An expectation value from energy bounds for a three-term power-law potential on the half-line

(a) A particle on the half-line x > 0, with ψ(0) = 0, has H = −d²/dx² + V with V = 4x⁴ + 4x − 6/x (ħ²/2m = 1). E₀ is its lowest energy. Enclose ⟨x⟩₀, the average in the eigenstate of energy E₀.
(b) As in (a), with V = 9x⁴ + 4x − 6/x.

Bounds are rounded outwards (lower ones down, upper ones up). Gaps and percentages come from the rounded numbers as printed.

(a) Writing ψ = xf(x) makes f a radial function in 3 dimensions, with ∇²f = f″ + 2f′/x and weight x².

If H + λO ≥ e, then E₀ + λ⟨O⟩₀ ≥ e. With an upper bound on E₀, each sign of λ bounds ⟨O⟩₀ from one side. Here O = x. Take f = (1 + 3x)φ with φ = e^(−5x), so that f′/φ = −15x − 2. Averaging over the normalized φ², ⟨xⁿ⁺¹⟩/⟨xⁿ⟩ = (n + 3)/10, so ⟨1/x⟩ = 5, ⟨x⟩ = 3/10, ⟨x²⟩ = 3/25, ⟨x³⟩ = 3/50, ⟨x⁴⟩ = 9/250, ⟨x⁵⟩ = 63/2500 and ⟨x⁶⟩ = 63/3125. Then
  norm = ⟨9x² + 6x + 1⟩ = 27/25 + 9/5 + 1 = 97/25
  kinetic = ⟨225x² + 60x + 4⟩ = 27 + 18 + 4 = 49
  potential = ⟨36x⁶ + 24x⁵ + 4x⁴ + 36x³ + 24x² − 50x − 36 − 6/x⟩ = 2268/3125 + 378/625 + 18/125 + 54/25 + 72/25 − 15 − 36 − 30 = −232767/3125
and E₀ ≤ (49 − 232767/3125)/(97/25) < −6.568. That decimal is used below.

For real W(x), integrating ‖f′ + Wf‖² by parts gives H = A†A + U, with A = d/dx + W and U = V + div W − W², where div W = W′ + 2W/x (it is enough to treat f that vanish near x = 0). As A†A ≥ 0, H ≥ inf U, and a number lies under U if the difference can be written with no negative term.

With λ = 8, V becomes 4x⁴ + 12x − 6/x. For W = 7x/4 + 301/100,
  div W = 21/4 + 301/(50x) and W² = 49x²/16 + 2107x/200 + 90601/10000
  U = 4x⁴ − 49x²/16 + 293x/200 − 38101/10000 + 1/(50x)
  x(U + 179/50) = 4x⁵ − 49x³/16 + 293x²/200 − 2301x/10000 + 1/50 = (x − 9/20)²[(x − 1/6)²(4x + 32/9) + 62x²/45 + 6866x/18225] + 18907x³/291600 + 13x²/1350 ≥ 0
so H + 8O ≥ −179/50 = −3.58. Hence ⟨O⟩₀ ≥ (−179/50 + 6.568)/8 = 747/2000 > 0.373.

With λ = −8, V becomes 4x⁴ − 4x − 6/x. For W = 3,
  div W = 6/x and W² = 9
  U = 4x⁴ − 4x − 9
  U + 1089/100 = 4x⁴ − 4x + 189/100 = 4(x² − 2/5)² + (16/5)(x − 5/8)² ≥ 0
so H − 8O ≥ −1089/100 = −10.89. Hence ⟨O⟩₀ ≤ (−1089/100 + 6.568)/(−8) = 2161/4000 < 0.541.

So 0.373 ≤ ⟨x⟩₀ ≤ 0.541, a gap of 77% of the observable's standard deviation (0.217). Numerically (uncertified) ⟨x⟩₀ ≈ 0.4156. On the same scale the lower bound misses it by 20%, and the upper by 58%.

(b) Take f = (1 + 5x/2)φ with φ = e^(−5x), so that f′/φ = −25x/2 − 5/2. Averaging over the normalized φ², ⟨xⁿ⁺¹⟩/⟨xⁿ⟩ = (n + 3)/10, so ⟨1/x⟩ = 5, ⟨x⟩ = 3/10, ⟨x²⟩ = 3/25, ⟨x³⟩ = 3/50, ⟨x⁴⟩ = 9/250, ⟨x⁵⟩ = 63/2500 and ⟨x⁶⟩ = 63/3125. Then
  norm = ⟨25x²/4 + 5x + 1⟩ = 3/4 + 3/2 + 1 = 13/4
  kinetic = ⟨625x²/4 + 125x/2 + 25/4⟩ = 75/4 + 75/4 + 25/4 = 175/4
  potential = ⟨225x⁶/4 + 45x⁵ + 9x⁴ + 25x³ + 20x² − 67x/2 − 30 − 6/x⟩ = 567/500 + 567/500 + 81/250 + 3/2 + 12/5 − 201/20 − 30 − 30 = −31779/500
and E₀ ≤ (175/4 − 31779/500)/(13/4) = −9904/1625 < −6.094. That decimal is used below.

With λ = 10, V becomes 9x⁴ + 14x − 6/x. For W = 11x/5 + 3,
  div W = 33/5 + 6/x and W² = 121x²/25 + 66x/5 + 9
  U = 9x⁴ − 121x²/25 + 4x/5 − 12/5
  U + 43/16 = 9x⁴ − 121x²/25 + 4x/5 + 23/80 = (x − 1/2)²(9x² + 9x + 47/80) + (529/400)(x − 15/46)² ≥ 0
so H + 10O ≥ −43/16 > −2.688. Hence ⟨O⟩₀ ≥ (−43/16 + 6.094)/10 = 6813/20000 > 0.340.

With λ = −10, V becomes 9x⁴ − 6x − 6/x. For W = 3,
  div W = 6/x and W² = 9
  U = 9x⁴ − 6x − 9
  U + 23/2 = 9x⁴ − 6x + 5/2 = 9(x² − 3/10)² + (27/5)(x − 5/9)² + 7/300 ≥ 0
so H − 10O ≥ −23/2 = −11.5. Hence ⟨O⟩₀ ≤ (−23/2 + 6.094)/(−10) = 2703/5000 < 0.541.

So 0.340 ≤ ⟨x⟩₀ ≤ 0.541, a gap of 99.5% of the observable's standard deviation (0.202). Numerically (uncertified) ⟨x⟩₀ ≈ 0.3967. On the same scale the lower bound misses it by 28%, and the upper by 71%.